Density-matrix bounds for hydroxyketene (HOCHCO) as the C1–C2 bond stretches, (8e, 8o)

The model geometry is planar Cs, with these bond lengths in Å: C1–O1 1.17; C1–C2 1.30; C2–O2 1.37; C2–H1 1.09; O2–H2 0.96. Angles: O1–C1–C2 180°, O2–C2–C1 129°, H1–C2–C1 118°, H2–O2–C2 109°. Dihedral: H2–O2–C2–C1 0°. From there C1–C2 is set to r = 1.1, 1.3, 1.6, 1.9, 2.2, 2.6 and 3.2 Å, the pieces moving rigidly. At each point H is the Coulomb Hamiltonian of 8 electrons in the 8 natural orbitals of a ¹A′ CASSCF/def2-SVP solution, with 11 inner orbitals (9 a′, 2 a″) kept full. This finite model is defined by its integrals in double precision, and its lower bounds say nothing about the continuum.

Orbitals at 1.3 Å (Cs labels; main atomic weights):
1 (a′): σ(C1–C2); C2 2p 26%, C1 2p 24%, C1 2s 22%
2 (a′): σ(C2–O2); O2 2p 53%, C2 2p 34%
3 (a″): π(C1–C2); C2 2p 56%, C1 2p 38%
4 (a′): in-plane π(C1–O1); O1 2p 66%, C1 2p 33%
5 (a′): in-plane π*(C1–O1); C1 2p 59%, O1 2p 33%
6 (a″): π*(C1–C2); C1 2p 47%, C2 2p 39%
7 (a′): σ*(C1–C2, C2–O2); C2 2s 36%, C2 2p 20%, O2 2p 18%
8 (a′): σ*(C1–C2, C2–O2); C2 2p 45%, C1 2s 28%

E(r) is H's lowest singlet eigenvalue, in millihartree (mEh) from −226.372 hartree. The correlation energy will mean its depth below the restricted Hartree–Fock solution of H that is reached from Φ, the closed-shell determinant of these orbitals with most weight in that state. How do the lower bounds hold up along this path, and do MP2 or coupled cluster fall below them?

Energy bounds are rounded outwards (lower ones down, upper ones up), and MP2, CCSD and CCSD(T) energies towards E. The bounds' gaps, and the percentages that follow, come from the printed numbers.

⟨H⟩ is linear in the one- and two-electron density matrices (the moments), so its minimum under conditions that every state obeys is a lower bound, here certified in interval arithmetic. The minimizing moments are called the optimum. With annihilators a, occupations n = a†a and their total N, ⟨B†B⟩ ≥ 0 for any linear combination B of monomials aa (D), a†a† (Q) or a†a (G). For aaa (T1) or a†aa (T2), the three-electron terms cancel in ⟨B†B + BB†⟩ ≥ 0. The moments are spin-invariant, and obey the sum rules ⟨X(N − 8)⟩ = ⟨XS_z⟩ = 0 for X = 1 or a†a.

Full CI gives the trial state Ψ (¹A′), which is numerically exact, so the gaps below are the lower bounds' own slack.
r | natural occupations | weight of Φ | correlation energy | E ≤
1.1 Å | 1.99 1.98 1.97 1.93 0.07 0.03 0.02 0.01 | 0.94 | 94.8 | −13.277
1.3 Å | 1.98 1.98 1.95 1.93 0.07 0.05 0.02 0.02 | 0.92 | 108 | −109.095
1.6 Å | 1.98 1.96 1.93 1.89 0.11 0.07 0.04 0.02 | 0.89 | 132 | −62.991
1.9 Å | 1.98 1.93 1.92 1.80 0.18 0.10 0.07 0.02 | 0.83 | 152 | 22.334
2.2 Å | 1.98 1.96 1.95 1.80 0.19 0.06 0.04 0.02 | 0.85 | 94.3 | 50.309
2.6 Å | 1.98 1.96 1.95 1.92 0.07 0.06 0.03 0.02 | 0.91 | 85.8 | −3.498
3.2 Å | 1.98 1.96 1.95 1.94 0.06 0.05 0.03 0.02 | 0.92 | 82.5 | −27.693

Lower bounds, with each gap as a share of the correlation energy:
r | DQ | DQG | DQG+T1 | DQG+T1+T2
1.1 Å | −406 (414%) | −23.21 (10%) | −16.10 (3.0%) | −13.452 (0.18%)
1.3 Å | −769 (611%) | −119.94 (10%) | −112.05 (2.7%) | −109.341 (0.23%)
1.6 Å | −1327 (958%) | −76.49 (10%) | −66.76 (2.9%) | −63.490 (0.38%)
1.9 Å | −1653 (1102%) | 3.82 (12%) | 16.59 (3.8%) | 21.432 (0.59%)
2.2 Å | −1667 (1821%) | 39.93 (11%) | 48.03 (2.4%) | 50.142 (0.18%)
2.6 Å | −1846 (2147%) | −8.18 (5.5%) | −4.424 (1.1%) | −3.525 (0.031%)
3.2 Å | −2094 (2505%) | −30.82 (3.8%) | −28.207 (0.62%) | −27.702 (0.011%)
mean seconds | 0.2 | 0.3 | 0.7 | 5.9

Next is the DQG optimum, uncertified. An eigenvalue is the least value of a condition's mean square over B with coefficients of norm 1 (– if above −10⁻⁵).
r | DQG gap | largest difference from Ψ's occupations | T1 eigenvalue | T2 eigenvalue | gap closed by T1
1.1 Å | 9.933 | 0.0055 | −0.0099 | −0.019 | 72%
1.3 Å | 10.845 | 0.0080 | −0.0063 | −0.013 | 73%
1.6 Å | 13.499 | 0.016 | −0.011 | −0.014 | 72%
1.9 Å | 18.514 | 0.033 | −0.022 | −0.028 | 69%
2.2 Å | 10.379 | 0.072 | −0.020 | −0.034 | 78%
2.6 Å | 4.682 | 0.011 | −0.020 | −0.036 | 80%
3.2 Å | 3.127 | 0.0057 | −0.012 | −0.029 | 84%

At 1.3 Å, Ψ has the leading weights |22220000⟩ 0.923, |22202000⟩ 0.030, |22020200⟩ 0.019 (digits are occupations of that point's natural orbitals, in order). The DQG optimum violates T1, for example on orbitals 3 [π(C1–C2)], 4 [in-plane π(C1–O1)], 5 [in-plane π*(C1–O1)] and 6 [π*(C1–C2)]. Take B₁ = a₅↑a₃↓a₃↑ and B₂ = a₆↑a₄↓a₃↑ (braces are anticommutators).
rounded mean of | Ψ | DQG
{B₁†, B₁} = n₃↑n₃↓n₅↑ + (1−n₃↑)(1−n₃↓)(1−n₅↑) = 1 − n₃↑ − n₃↓ − n₅↑ + n₃↑n₃↓ + n₃↑n₅↑ + n₃↓n₅↑ | 0.0529 | 0.0383
{B₂†, B₂} = n₃↑n₄↓n₆↑ + (1−n₃↑)(1−n₄↓)(1−n₆↑) | 0.0015 | −0.0004
{B₁†, B₂} = [n₃↑ + (1−n₃↑)]a†₃↓a†₅↑a₆↑a₄↓ = a†₃↓a†₅↑a₆↑a₄↓ | −0.0043 | −0.0081
The last column's −0.0004 for B₂ is already impossible, and the cross term makes it worse. For B = B₁ + 3B₂, ⟨B†B + BB†⟩ = 0.0383 − 9×0.0004 − 6×0.0081 = −0.0139, against 0.0406 in Ψ. Alone, this 2×2 block gives E ≥ −119.90, closing 0.4% of the gap.

That optimum also violates T2, for example on orbitals 1 [σ(C1–C2)], 3 [π(C1–C2)] and 6 [π*(C1–C2)]. Take B₁ = a†₆↓a₆↑a₃↑ and B₂ = a†₁↓a₃↑a₁↑.
rounded mean of | Ψ | DQG
{B₁†, B₁} = n₃↑n₆↑(1−n₆↓) + (1−n₃↑)(1−n₆↑)n₆↓ = n₆↓ + n₃↑n₆↑ − n₃↑n₆↓ − n₆↑n₆↓ | 0.0022 | 0.0022
{B₂†, B₂} = n₁↑(1−n₁↓)n₃↑ + (1−n₁↑)n₁↓(1−n₃↑) | 0.0028 | 0.0002
{B₁†, B₂} = −[n₃↑ + (1−n₃↑)]a†₁↓a†₆↑a₆↓a₁↑ = −a†₁↓a†₆↑a₆↓a₁↑ | −0.0013 | −0.0023
In the last column the cross term's size exceeds the Cauchy–Schwarz limit √(0.0022×0.0002) = 0.0007. For B = B₁ + B₂, ⟨B†B + BB†⟩ = 0.0022 + 0.0002 − 2×0.0023 = −0.0022, against 0.0024 in Ψ. Alone, this 2×2 block gives E ≥ −119.90, closing 0.4% of the gap.

At 1.9 Å, where the DQG gap is largest in mEh, Ψ has the leading weights |22220000⟩ 0.827, |22202000⟩ 0.061, |22111100⟩ 0.034. The DQG optimum violates T1, for example on orbitals 2 [in-plane π(C1–O1)], 4 [mixed π] and 5 [π*(C1–O1, C1–C2)]. For B = a₅↑a₄↑a₂↑, {B†, B} = n₂↑n₄↑n₅↑ + (1−n₂↑)(1−n₄↑)(1−n₅↑) = 1 − n₂↑ − n₄↑ − n₅↑ + n₂↑n₄↑ + n₂↑n₅↑ + n₄↑n₅↑ has the mean 0.007 in Ψ, but −0.010 in that optimum. Alone, this inequality gives E ≥ 4.17, closing 1.9% of the gap.

That optimum also violates T2, for example on orbitals 4 [mixed π], 5 [π*(C1–O1, C1–C2)] and 7 [in-plane π*(C1–O1)]. For B = a†₇↓a₅↑a₄↑, {B†, B} = n₄↑n₅↑(1−n₇↓) + (1−n₄↑)(1−n₅↑)n₇↓ = n₇↓ + n₄↑n₅↑ − n₄↑n₇↓ − n₅↑n₇↓ has the mean 0.007 in Ψ, but −0.010 in that optimum. Alone, this inequality gives E ≥ 4.08, closing 1.4% of the gap.

At 3.2 Å, Ψ has the leading weights |22220000⟩ 0.923, |22202000⟩ 0.026, |22020200⟩ 0.023. The DQG optimum violates T1, for example on orbitals 2 [on C1], 4 [on C2] and 7 [π*(C1–O1)]. For B = a₇↑a₄↑a₂↑, {B†, B} = n₂↑n₄↑n₇↑ + (1−n₂↑)(1−n₄↑)(1−n₇↑) = 1 − n₂↑ − n₄↑ − n₇↑ + n₂↑n₄↑ + n₂↑n₇↑ + n₄↑n₇↑ has the rounded mean 0.000 in Ψ, but −0.004 in that optimum. Alone, this inequality gives E ≥ −30.78, closing 1.3% of the gap.

MP2, CCSD (iterated from the CISD amplitudes) and CCSD(T) are floating-point values for the same H, on the restricted Hartree–Fock solution that Φ relaxes to.
r | HOMO–LUMO gap (hartree) | MP2 | CCSD | CCSD(T)
1.1 Å | 0.69 | 15.3 | −12.88 | −13.177
1.3 Å | 0.63 | −76.4 | −108.67 | −108.940
1.6 Å | 0.55 | −22.7 | −61.87 | −62.47
1.9 Å | 0.43 | 78.9 | 26.7 | 23.70
2.2 Å | 0.47 | 95.2 | 51.04 | 50.65
2.6 Å | 0.63 | 33.2 | −3.27 | −3.377
3.2 Å | 0.69 | 6.6 | −27.527 | −27.606
All the values shown lie above the upper bounds, and so above E.

One point's lower bound and another's upper bound enclose E(3.2 Å) − E(1.3 Å), which the trial energies put at 81.402.
conditions | at least | at most | width over that
DQG | −30.82 − (−109.095) = 78.275 | −27.693 − (−119.94) = 92.247 | 17%
DQG+T1 | −28.207 − (−109.095) = 80.888 | −27.693 − (−112.05) = 84.357 | 4.3%
DQG+T1+T2 | −27.702 − (−109.095) = 81.393 | −27.693 − (−109.341) = 81.648 | 0.31%
DQG proves that 1.3 Å is the lowest of these points in this orbital space, whereas DQ cannot rule out 1.1 Å, 1.6 Å, 1.9 Å, 2.2 Å, 2.6 Å or 3.2 Å.